Consistent marginals for the spin-½ XXZ chain with a three-spin term

Each site n ∈ ℤ has a spin Sₙ of length ½ (ħ = 1), and

H = Σₙ [SˣₙSˣₙ₊₁ + SʸₙSʸₙ₊₁ + 3 SᶻₙSᶻₙ₊₁ + 0.5 (SˣₙSᶻₙ₊₁Sˣₙ₊₂ + SʸₙSᶻₙ₊₁Sʸₙ₊₂)].

Bound the ground-state energy per site, e, by requiring a cluster's density matrix to look translation invariant.

Gaps and percentages come from the printed, rounded numbers, unless stated otherwise.

On S₁S₂S₃, sharing each term equally among its copies gives

K = (1/2) (Sˣ₁Sˣ₂ + Sʸ₁Sʸ₂ + Sˣ₂Sˣ₃ + Sʸ₂Sʸ₃ + Sˣ₁Sᶻ₂Sˣ₃ + Sʸ₁Sᶻ₂Sʸ₃) + (3/2) (Sᶻ₁Sᶻ₂ + Sᶻ₂Sᶻ₃),

whose translates add up to H. The sectors of K begin at 0.75 for total Sᶻ = −3/2 (1 state), −(7 + √57)/16 ≈ −0.9094 for −½ (3), −0.875 for ½ (3) and 0.75 for 3/2 (1). So e ≥ −0.9094 (bounds are verified and rounded outwards). Averaged over translations, the true state has the same reduced density matrix (marginal) on S₁S₂ and S₂S₃, and minimizing ⟨K⟩ under that condition raises the bound to −0.8933. To see what matters, each row below requires one more operator to have the same mean on all its copies in the cluster. Each was picked for its gain and simplicity, from up to 13 tried at that step.

operator | copies' means in the previous optimal density matrix | e ≥ | part of the full gain so far
Sᶻₙ | −0.42, 0.33, −0.42 | −0.8933 | 100%

The multipliers of these conditions add terms that cancel between translates. Rounded, they give the certificate

K′ = 0.5 (Sˣ₁Sˣ₂ + Sʸ₁Sʸ₂) + 0.5 (Sˣ₂Sˣ₃ + Sʸ₂Sʸ₃) + 1.5 Sᶻ₁Sᶻ₂ + 1.5 Sᶻ₂Sᶻ₃ + 0.5 (Sˣ₁Sᶻ₂Sˣ₃ + Sʸ₁Sᶻ₂Sʸ₃) − 0.011 Sᶻ₁ + 0.022 Sᶻ₂ − 0.011 Sᶻ₃.

On ↑↑↓, ↑↓↑, ↓↑↑ the matrix is [[0.011, 0.25, 0.125], [0.25, −0.772, 0.25], [0.125, 0.25, 0.011]]. The sectors of K′ begin at 0.75 for total Sᶻ = −3/2, −0.89310 for −½, −0.89343 for ½ and 0.75 for 3/2. So e ≥ −0.8935. The last row's −0.8933 uses the multipliers before rounding, in a separate certificate.

On S₁…S₅, equal shares give −0.8743, and equal marginals on S₁…S₄ and S₂…S₅ give −0.8493.

operator | copies' means in the previous optimal density matrix | e ≥ | part of the full gain so far | lost if only this row is dropped (from unrounded values)
SᶻₙSᶻₙ₊₁ | −0.232, −0.194, −0.194, −0.232 | −0.8557 | 74% | 25%
Sᶻₙ | −0.41, 0.34, −0.36, 0.34, −0.41 | −0.8513 | 92% | 2%
SˣₙSˣₙ₊₁ + SʸₙSʸₙ₊₁ | −0.216, −0.188, −0.188, −0.216 | −0.8499 | 98% | 6%
SᶻₙSˣₙ₊₁Sˣₙ₊₂ + SᶻₙSʸₙ₊₁Sʸₙ₊₂ | 0.004, 0.003, 0.009 | −0.8493 | 100% | 2%

Rounded, the multipliers of these conditions give

K″ = 0.2 (Sˣ₁Sˣ₂ + Sʸ₁Sʸ₂) + 0.3 (Sˣ₂Sˣ₃ + Sʸ₂Sʸ₃) + 0.295 (Sˣ₃Sˣ₄ + Sʸ₃Sʸ₄) + 0.205 (Sˣ₄Sˣ₅ + Sʸ₄Sʸ₅) + 0.355 Sᶻ₁Sᶻ₂ + 1.125 Sᶻ₂Sᶻ₃ + 1.185 Sᶻ₃Sᶻ₄ + 0.335 Sᶻ₄Sᶻ₅ + 0.165 (Sˣ₁Sᶻ₂Sˣ₃ + Sʸ₁Sᶻ₂Sʸ₃) + 0.17 (Sˣ₂Sᶻ₃Sˣ₄ + Sʸ₂Sᶻ₃Sʸ₄) + 0.165 (Sˣ₃Sᶻ₄Sˣ₅ + Sʸ₃Sᶻ₄Sʸ₅) − 0.095 Sᶻ₁ − 0.16 Sᶻ₂ + 0.105 Sᶻ₃ + 0.155 Sᶻ₄ − 0.005 Sᶻ₅ − 0.17 (Sᶻ₁Sˣ₂Sˣ₃ + Sᶻ₁Sʸ₂Sʸ₃) − 0.04 (Sᶻ₂Sˣ₃Sˣ₄ + Sᶻ₂Sʸ₃Sʸ₄) + 0.21 (Sᶻ₃Sˣ₄Sˣ₅ + Sᶻ₃Sʸ₄Sʸ₅).

The lowest sectors of K″ begin at −0.8497 for total Sᶻ = −½, −0.8490 for ½ and −0.569 for 3/2. So e ≥ −0.8497. The last row's −0.8493 uses the multipliers before rounding, in a separate certificate.

Matrix-product states of bond dimension χ give e ≤ −0.8290 (χ = 2), −0.8309 (χ = 4) and −0.8310 (χ = 8 to 32). The best product state found has −0.7500, so the correlation energy is about 0.0810. The table's three lower bounds impose no condition, equal means for the terms of H, and equal marginals. The gap from the third to −0.8310 is given relative to the correlation energy.

cluster | states | no condition | terms of H | marginals | gap | time
S₁S₂S₃ | 8 | −0.9094 | −0.9094 | −0.8933 | 77% | 0.3 s
S₁…S₄ | 16 | −0.936 | −0.891 | −0.891 | 74% | 0.02 s
S₁…S₅ | 32 | −0.8743 | −0.8499 | −0.8493 | 23% | 0.04 s
S₁…S₆ | 64 | −0.883 | −0.8496 | −0.8493 | 23% | 0.04 s
S₁…S₇ | 128 | −0.861 | −0.8384 | −0.8381 | 8.8% | 0.1 s
S₁…S₈ | 256 | −0.863 | −0.8383 | −0.8381 | 8.8% | 1 s

Hence −0.8381 ≤ e ≤ −0.8310. The lower bound comes from the marginals on S₁…S₈, by a separate certificate that is not printed. On S₁…S₈, operators outside H close 3% of the gap left at −0.8383.

uncertified mean | optimum on 3 spins | on 8 | trial state
SˣₙSˣₙ₊₁ + SʸₙSʸₙ₊₁ | −0.246 | −0.178 | −0.157
SᶻₙSᶻₙ₊₁ | −0.214 | −0.220 | −0.225
SˣₙSᶻₙ₊₁Sˣₙ₊₂ + SʸₙSᶻₙ₊₁Sʸₙ₊₂ | −0.012 | −0.0001 | −0.00003
Sᶻₙ | −0.012 | 0.000 | 0.000

The optimum has entropy 1.00 bits on S₁S₂S₃ but 1.17 on S₁S₂, a drop that no translation-invariant state can have. On S₁…S₈ the drop is 1.0 bits.